Building Bazley's bound for ¹Ag, ³B₃u and ¹B₃u in He₂H₂⁴⁺ (square, R = 1.5 bohr)

Two electrons move in the continuum around fixed nuclei: He(1), H(1), He(2) and H(2) go round a square of side R, where R = 1.5. In atomic units Ĥ = h₁ + h₂ + 1/r₁₂, with h = −∇²/2 − 2/r_He(1) − 1/r_H(1) − 2/r_He(2) − 1/r_H(2). Energies omit the nuclear repulsion, 4·2/1.5 + 1/2.1213 + 4/2.1213 ≈ 7.690. The point group is D2h, with He(1) at (1.06, 0, 0), H(1) at (0, 1.06, 0), He(2) at (−1.06, 0, 0) and H(2) at (0, −1.06, 0). In each of the sectors ¹Ag (totally symmetric), ³B₃u (transforming like x) and ¹B₃u, the levels are E₀ ≤ E₁ ≤ …, with each multiplet counted once. Which configurations carry the lower bound on E₀?

Bounds are rounded outwards (lower ones down, upper ones up). Gaps and percentages come from the printed numbers.

The states of h below −0.95 are counted by the eigenvalues above 1 of its Birman–Schwinger kernel. Expanding that in 2024 Sturmians, with a bound on the rest, shows that eigenvalue number 28 is at most 0.974, so there are only 27: 7×ag + 5×b₃u + 4×b₂u + 4×b₁u + 2×b₁g + 2×b₂g + 2×b₃g + au. Gaussian orbitals |i⟩ approximate those, and b₂u + 3×ag + 2×b₃u + b₁g + b₂g + b₃g more, marked °, allow for correlation. Bounds on their residuals prove h ≥ Σ eᵢ|i⟩⟨i| − 0.95(1 − P), where P projects on all 36. These are the main ones used below, with their radius about the centre of charge, their mean inverse distance from each kind of centre (which shows where they sit) and their e:

orbital | √⟨r²⟩ | ⟨1/r_He(1)⟩ | ⟨1/r_H(1)⟩ | e
1ag | 1.13 | 1.16 | 0.80 | −4.612
1b₃u | 1.29 | 1.35 | 0.66 | −4.072
1b₂u | 1.46 | 0.66 | 1.01 | −3.053
2ag | 1.52 | 0.92 | 0.84 | −2.629
3ag | 2.3 | 0.55 | 0.54 | −2.071
2b₃u | 2.7 | 0.53 | 0.41 | −1.730
6ag | 4.0 | 0.33 | 0.34 | −1.166
5b₃u | 4.7 | 0.31 | 0.26 | −0.990
8ag° | 2.8 | 0.80 | 0.57 | −0.576
9ag° | 2.7 | 0.87 | 0.73 | −0.465
7b₃u° | 2.9 | 1.02 | 0.52 | −0.232

Without repulsion a configuration has its bare energy, the sum of its e. A state with an electron outside P is only known to lie above −4.612 − 0.95 = −5.562, a ceiling on every bound from these orbitals. Bazley's projection restores part of the repulsion: by Cauchy–Schwarz, 1/r₁₂ is at least the operator that is (Q r₁₂ Q)⁻¹ on a set Q of configurations and 0 elsewhere, so that replacement lowers every level. A bound is set either by an eigenvalue of the matrix inside Q or by something left outside. Q starts from the lowest configuration. Each later step adds the lowest one outside if that holds the bound down, and otherwise the one that gains most at that step. The first few give a certificate: with their bare energies D on a diagonal and a rounded matrix M ≥ Q r₁₂ Q, completing squares in D + M⁻¹ − x leaves as many negative ones as there are eigenvalues below x. That is done with the exact M⁻¹ and shown rounded, without terms under 0.0005, and rounding M and x can leave it a little below the table's row for the same configurations. The conclusions use each table's last row, and not these short certificates.

¹Ag has 10·11/2 (ag⊗ag) + 7·8/2 (b₃u⊗b₃u) + 5·6/2 (b₂u⊗b₂u) + 4·5/2 (b₁u⊗b₁u) + 3·4/2 (b₁g⊗b₁g) + 3·4/2 (b₂g⊗b₂g) + 3·4/2 (b₃g⊗b₃g) + 1·2/2 (au⊗au) = 127 configurations. From above, 128 correlated Gaussians give −8.4362, which leaves 0.7878 to recover from bare (1ag)².

added to Q | its bare energy | bound set by | E₀ ≥ | recovered
(1ag)² | −4.612 − 4.612 = −9.224 | Q's matrix | −8.538 | 87.1%
(1b₃u)² | −4.072 − 4.072 = −8.144 | Q's matrix | −8.513 | 90.3%
1ag 3ag | −4.612 − 2.071 = −6.683 | Q's matrix | −8.496 | 92.4%
(1b₂u)² | −3.053 − 3.053 = −6.106 | Q's matrix | −8.492 | 92.9%
1ag 6ag | −4.612 − 1.166 = −5.778 | Q's matrix | −8.488 | 93.4%
1ag 9ag° | −4.612 − 0.465 = −5.077 | Q's matrix | −8.483 | 94.1%
1ag 8ag° | −4.612 − 0.576 = −5.188 | Q's matrix | −8.481 | 94.3%
all 127 |  | Q's matrix | −8.461 | 96.9%

For the first three, with x = −8.497:

rows of M | rows of M⁻¹, to four decimals | diagonal of D + M⁻¹ − x
1.458  −0.469  −0.327 | 0.7773  0.2165  0.0969 | 0.0503
−0.469  1.622  0.138 | 0.2165  0.6800  −0.0100 | 1.0330
−0.327  0.138  2.314 | 0.0969  −0.0100  0.4464 | 2.2604

The quadratic form is about 2.260(v₃ + 0.043v₁ − 0.004v₂)² + 1.033(v₂ + 0.210v₁)² + 0.0005v₁². Outside Q nothing is below 1ag 2ag at −7.241, so E₀ ≥ −8.497, against the table's −8.496.

³B₃u has 10·7 (ag⊗b₃u) + 5·3 (b₂u⊗b₁g) + 4·3 (b₁u⊗b₂g) + 3·1 (b₃g⊗au) = 100 configurations. From above, 128 correlated Gaussians give −8.1467, which leaves 0.5373 to recover from bare 1ag 1b₃u.

added to Q | its bare energy | bound set by | E₀ ≥ | recovered
1ag 1b₃u | −4.612 − 4.072 = −8.684 | Q's matrix | −8.190 | 91.9%
1b₃u 2ag | −4.072 − 2.629 = −6.701 | Q's matrix | −8.180 | 93.8%
1b₃u 3ag | −4.072 − 2.071 = −6.143 | Q's matrix | −8.171 | 95.5%
1ag 2b₃u | −4.612 − 1.730 = −6.342 | Q's matrix | −8.169 | 95.8%
1ag 7b₃u° | −4.612 − 0.232 = −4.844 | Q's matrix | −8.167 | 96.2%
1ag 5b₃u | −4.612 − 0.990 = −5.602 | Q's matrix | −8.166 | 96.4%
1b₃u 8ag° | −4.072 − 0.576 = −4.648 | Q's matrix | −8.164 | 96.8%
all 100 |  | Q's matrix | −8.153 | 98.8%

For the first three, with x = −8.174:

rows of M | rows of M⁻¹, to four decimals | diagonal of D + M⁻¹ − x
2.03  −0.34  −0.31 | 0.5168  0.0853  0.0651 | 0.0068
−0.34  2.06  0.00 | 0.0853  0.4995  0.0107 | 1.9725
−0.31  0.00  2.46 | 0.0651  0.0107  0.4147 | 2.4457

The quadratic form is about 2.446(v₃ + 0.027v₁ + 0.004v₂)² + 1.972(v₂ + 0.043v₁)² + 0.0014v₁². Outside Q nothing is below 1ag 2b₃u at −6.342, so E₀ ≥ −8.174, against the table's −8.171.

¹B₃u has 10·7 (ag⊗b₃u) + 5·3 (b₂u⊗b₁g) + 4·3 (b₁u⊗b₂g) + 3·1 (b₃g⊗au) = 100 configurations. From above, 128 correlated Gaussians give −7.5702, which leaves 1.1138 to recover from bare 1ag 1b₃u.

added to Q | its bare energy | bound set by | E₀ ≥ | recovered
1ag 1b₃u | −4.612 − 4.072 = −8.684 | Q's matrix | −7.764 | 82.6%
1b₃u 2ag | −4.072 − 2.629 = −6.701 | Q's matrix | −7.734 | 85.3%
1ag 2b₃u | −4.612 − 1.730 = −6.342 | Q's matrix | −7.720 | 86.6%
1ag 7b₃u° | −4.612 − 0.232 = −4.844 | Q's matrix | −7.713 | 87.2%
1ag 5b₃u | −4.612 − 0.990 = −5.602 | Q's matrix | −7.706 | 87.8%
1b₃u 3ag | −4.072 − 2.071 = −6.143 | Q's matrix | −7.699 | 88.4%
1b₃u 9ag° | −4.072 − 0.465 = −4.537 | Q's matrix | −7.694 | 88.9%
all 100 |  | Q's matrix | −7.641 | 93.6%

For the first three, with x = −7.722:

rows of M | rows of M⁻¹, to four decimals | diagonal of D + M⁻¹ − x
1.088  −0.298  −0.239 | 0.9852  0.1780  0.0789 | 0.0232
−0.298  1.603  0.105 | 0.1780  0.6575  −0.0096 | 1.6785
−0.239  0.105  2.749 | 0.0789  −0.0096  0.3710 | 1.7510

The quadratic form is about 1.751(v₃ + 0.045v₁ − 0.006v₂)² + 1.678(v₂ + 0.106v₁)² + 0.0007v₁². Outside Q nothing is below 1b₃u 3ag at −6.143, so E₀ ≥ −7.722, against the table's −7.720.

Taking out of the full Q every configuration with an orbital of one symmetry lowers the bounds by:

orbitals | ¹Ag | ³B₃u | ¹B₃u
ag | 0.763 (to bare (1ag)²) | 0.531 (to bare 1ag 1b₃u) | 1.043 (to bare 1ag 1b₃u)
b₃u | 0.028 | 0.531 (to bare 1ag 1b₃u) | 1.043 (to bare 1ag 1b₃u)
b₂u | 0.008 | 0.002 | 0.013
b₁g | 0.001 | 0.002 | 0.013
b₁u | 0.004 | 0.001 | 0.008
b₂g | 0.001 | 0.001 | 0.008
b₃g | 0.001 | under 0.001 | under 0.001
au | under 0.001 | under 0.001 | under 0.001

The full bounds took 53 s. In the vector that attains each (uncertified), the slack comes from the projected repulsion and from replacing h by e. Those two parts reach from the unrounded bound up to that vector's own true energy, and so need not add up to the gap to the Gaussians' upper bound. That gap is also given relative to the ionization energy (the ion's ground energy, from a separate trial function, less this level's upper bound: −4.611 + 8.436 = 3.825 for ¹Ag, −4.611 + 8.146 = 3.535 for ³B₃u, −4.611 + 7.570 = 2.959 for ¹B₃u).

sector | leading weights | true − projected repulsion | ⟨h₁ + h₂⟩ − bare | gap
¹Ag | (1ag)² 0.939, (1b₃u)² 0.054, 1ag 3ag 0.0033 | 0.7153 − 0.6874 = 0.0279 | 0.0022 | 0.0248 (0.65%)
³B₃u | 1ag 1b₃u 0.995, 1b₃u 2ag 0.0024, 1b₃u 3ag 0.00096 | 0.5242 − 0.5205 = 0.0037 | 0.0027 | 0.0063 (0.18%)
¹B₃u | 1ag 1b₃u 0.970, 1b₃u 2ag 0.017, 1ag 2b₃u 0.0060 | 1.0539 − 0.9732 = 0.0807 | 0.0049 | 0.0708 (2.4%)